Handy–Bessis bounds for a symmetric top in the potential −50 cos θ − 20 cos²θ + 10 cos⁴θ, with M = 2 and K = −1

A symmetric top, whose axis is at an angle θ to a field, has H = J² + V with V = −50 cos θ − 20 cos²θ + 10 cos⁴θ. Energies are in units of the rotational constant B, and leave out the constant (A − B)K². The angular momentum is M = 2 about the field and K = −1 about the axis, and J is not truncated. Bound the lowest level of this sector, E₀.

Bounds, including derived ones, are rounded outwards (lower ones down, upper ones up). Widths and widening factors come from the printed numbers.

Let z = cos θ, with a prime for d/dz. The lowest state has no node, so μₜ = ∫zᵗ Gψ dz, with G = (1 − z)^(3/2) (1 + z)^(1/2), are the moments of a positive measure. For a test function Gh, (H − E)Gh = GR with
  R = (z² − 1)h″ + (6z + 2)h′ + (10z⁴ − 20z² − 50z + 6 − E)h.
At E = E₀, ∫GRψ dz = 0. Taking h = zᵗ gives
  10μₜ₊₄ − 20μₜ₊₂ − 50μₜ₊₁ + [(t + 2)(t + 3) − E]μₜ + 2tμₜ₋₁ − t(t − 1)μₜ₋₂ = 0
With μ₀ = 1, in terms of E, μ₁, μ₂ and μ₃,
  μ₄ = −0.6 + 0.1E + 5μ₁ + 2μ₂
  μ₅ = −0.2 − 1.2μ₁ + 0.1Eμ₁ + 5μ₂ + 2μ₃
  μ₆ = −1 + 0.2E + 9.6μ₁ + 2μ₂ + 0.1Eμ₂ + 5μ₃
  μ₇ = −3.4 + 0.5E + 23.2μ₁ + 0.2Eμ₁ + 19.4μ₂ + μ₃ + 0.1Eμ₃

Their Hankel matrix must be positive, also when weighted by 1 − z². For instance,
  μ₂μ₄ − μ₃² = −0.6μ₂ + 0.1Eμ₂ + 5μ₁μ₂ + 2μ₂² − μ₃² ≥ 0
Where that fails, some h has R > 0, which the integral above forbids at E₀. At E = −23,
  h = z⁴ − z³ + 0.6z² − 0.14z + 0.06
  h′ = 4z³ − 3z² + 1.2z − 0.14
  h″ = 12z² − 6z + 1.2
  R = 10z⁸ − 10z⁷ − 14z⁶ − 31.4z⁵ + 103.6z⁴ − 72.2z³ + 13.6z² + 0.5z + 0.26
R is positive for −1 < z < 1, with minimum 0.075 at z ≈ 0.575. As h > 0 too, the local energy E + R/h exceeds E, and E₀ > −23 (Barta).
At E = −17.6,
  h = z⁶ + 0.4z⁴ + 0.3z³ + 0.2z² + 0.04z + 0.0154
  h′ = 6z⁵ + 1.6z³ + 0.9z² + 0.4z + 0.04
  h″ = 30z⁴ + 4.8z² + 1.8z + 0.4
  R = 10z¹⁰ − 16z⁸ − 47z⁷ + 83.6z⁶ − 13.6z⁵ − 25.006z⁴ + 6.68z³ + 2.212z² − 0.586z + 0.04344
R is positive for −1 < z < 1, with minimum 0.0090 at z ≈ 0.608. Also h > 0, so E₀ > −17.6.
At E = −12,
  h = −z⁴ − z³ − 0.2z + 0.03
  h′ = −4z³ − 3z² − 0.2
  h″ = −12z² − 6z
  R = −10z⁸ − 10z⁷ + 20z⁶ + 68z⁵ − 3.7z⁴ − 46z³ + 15.4z² − 0.3z + 0.14
R is positive for −1 < z < 1, with minimum 0.14 at z ≈ 0.0102. Here h changes sign at z ≈ 0.136. Kept only where h < 0, so that hR < 0, the test function is a trial state of energy below E, so E₀ < −12.
At E = −16.9,
  h = −z⁶ − z⁵ − 0.3z⁴ − 0.6z³ − 0.26z² − 0.105z − 0.006
  h′ = −6z⁵ − 5z⁴ − 1.2z³ − 1.8z² − 0.52z − 0.105
  h″ = −30z⁴ − 20z³ − 3.6z² − 3.6z − 0.52
  R = −10z¹⁰ − 10z⁹ + 17z⁸ + 64z⁷ − 35.5z⁶ − 58.95z⁵ + 37.47z⁴ + 4.56z³ − 4.224z² − 0.1745z + 0.1726
R is positive for −1 < z < 1, with minimum 0.012 at z ≈ 0.298. Here h changes sign at z ≈ −0.0664, so E₀ < −16.9.
The table has the best bounds found as more moments are used, each with an exactly checked h. Diagonalization guides the search for E. The interval's width is relative to the first excitation energy in this sector, E₁ − E₀ ≈ 19.5.

moments up to | matrix size | E₀ | width | seconds
z⁴ | 3 | [−54.1, 46.3] | 5.1 | 0.04
z⁶ | 4 | [−33.5, 9.1] | 2.2 | 0.03
z⁸ | 5 | [−21.6, −13.2] | 0.43 | 0.03
z¹⁰ | 6 | [−17.49, −16.98] | 0.026 | 0.05
z¹² | 7 | [−17.251, −17.220] | 0.0016 | 0.06
z¹⁴ | 8 | [−17.2445, −17.2401] | 2.3×10⁻⁴ | 0.07
z¹⁶ | 9 | [−17.242569, −17.242514] | 2.8×10⁻⁶ | 0.09
z²⁰ | 11 | [−17.2425363, −17.2425359] | 2.1×10⁻⁸ | 0.1

With moments up to z¹⁰: leaving out the matrix weighted by 1 − z² widens the interval to [−17.49, −15.5], by a factor of 3.9.

Perturbation theory about the free top multiplies its lowest state by 1 + h₁ + h₂ + …, with
  h₁ = (2895z + 435z² + 35z³ − 105z⁴)/378
  h₂ = (5329564050z + 22492900050z² + 6067187350z³ + 819032550z⁴ − 1484816130z⁵ − 199486350z⁶ − 13825350z⁷ + 22920975z⁸)/858161304
Its partial sums, of the terms as rounded, compare with the best bounds on E₀ as follows.

order | energy term | sum | (sum − nearer bound)/(E₁ − E₀)
0 and 1 | 1198/63 ≈ 19.02 | 19.02 | 1.9
2 | ≈ −40.00 | −20.98 | −0.19
3 | ≈ −76.77 | −97.75 | −4.1
4 | ≈ −66.78 | −164.53 | −7.6
5 | ≈ 316.18 | 151.65 | 8.7
6 | ≈ 1714.73 | 1866.38 | 97

Let E* be the lowest level for M = 3. With test functions (1 − z)² (1 + z) h,
  R = (z² − 1)h″ + (8z + 2)h′ + (10z⁴ − 20z² − 50z + 12 − E)h
  10μₜ₊₄ − 20μₜ₊₂ − 50μₜ₊₁ + [(t + 3)(t + 4) − E]μₜ + 2tμₜ₋₁ − t(t − 1)μₜ₋₂ = 0
  μ₄ = −1.2 + 0.1E + 5μ₁ + 2μ₂
  μ₅ = −0.2 − 2μ₁ + 0.1Eμ₁ + 5μ₂ + 2μ₃
  μ₆ = −2.2 + 0.2E + 9.6μ₁ + μ₂ + 0.1Eμ₂ + 5μ₃
At E = −5.6,
  h = z⁶ + 0.4z⁵ + 0.6z⁴ + 0.5z³ + 0.35z² + 0.11z + 0.028
  h′ = 6z⁵ + 2z⁴ + 2.4z³ + 1.5z² + 0.7z + 0.11
  h″ = 30z⁴ + 8z³ + 7.2z² + 3z + 0.7
  R = 10z¹⁰ + 4z⁹ − 14z⁸ − 53z⁷ + 67.1z⁶ + 4.14z⁵ − 20.76z⁴ + 0.9z³ + 2.2z² − 0.184z + 0.0128
R is positive for −1 < z < 1, with minimum 0.0090 at z ≈ 0.0421. Also h > 0, so E* > −5.6.
At E = −5,
  h = −z⁶ − 1.4z⁵ − 0.8z⁴ − 0.9z³ − 0.5z² − 0.208z − 0.03
  h′ = −6z⁵ − 7z⁴ − 3.2z³ − 2.7z² − z − 0.208
  h″ = −30z⁴ − 28z³ − 9.6z² − 5.4z − 1
  R = −10z¹⁰ − 14z⁹ + 12z⁸ + 69z⁷ − 14z⁶ − 63.88z⁵ + 21.9z⁴ + 8.46z³ − 2.3z² − 0.3z + 0.074
R is positive for −1 < z < 1, with minimum 0.0043 at z ≈ 0.202. Here h changes sign at z ≈ −0.221, so E* < −5.
Moments up to z²⁰ put E* in [−5.2749270, −5.2749267], and E* − E₀ in [11.9676089, 11.9676096].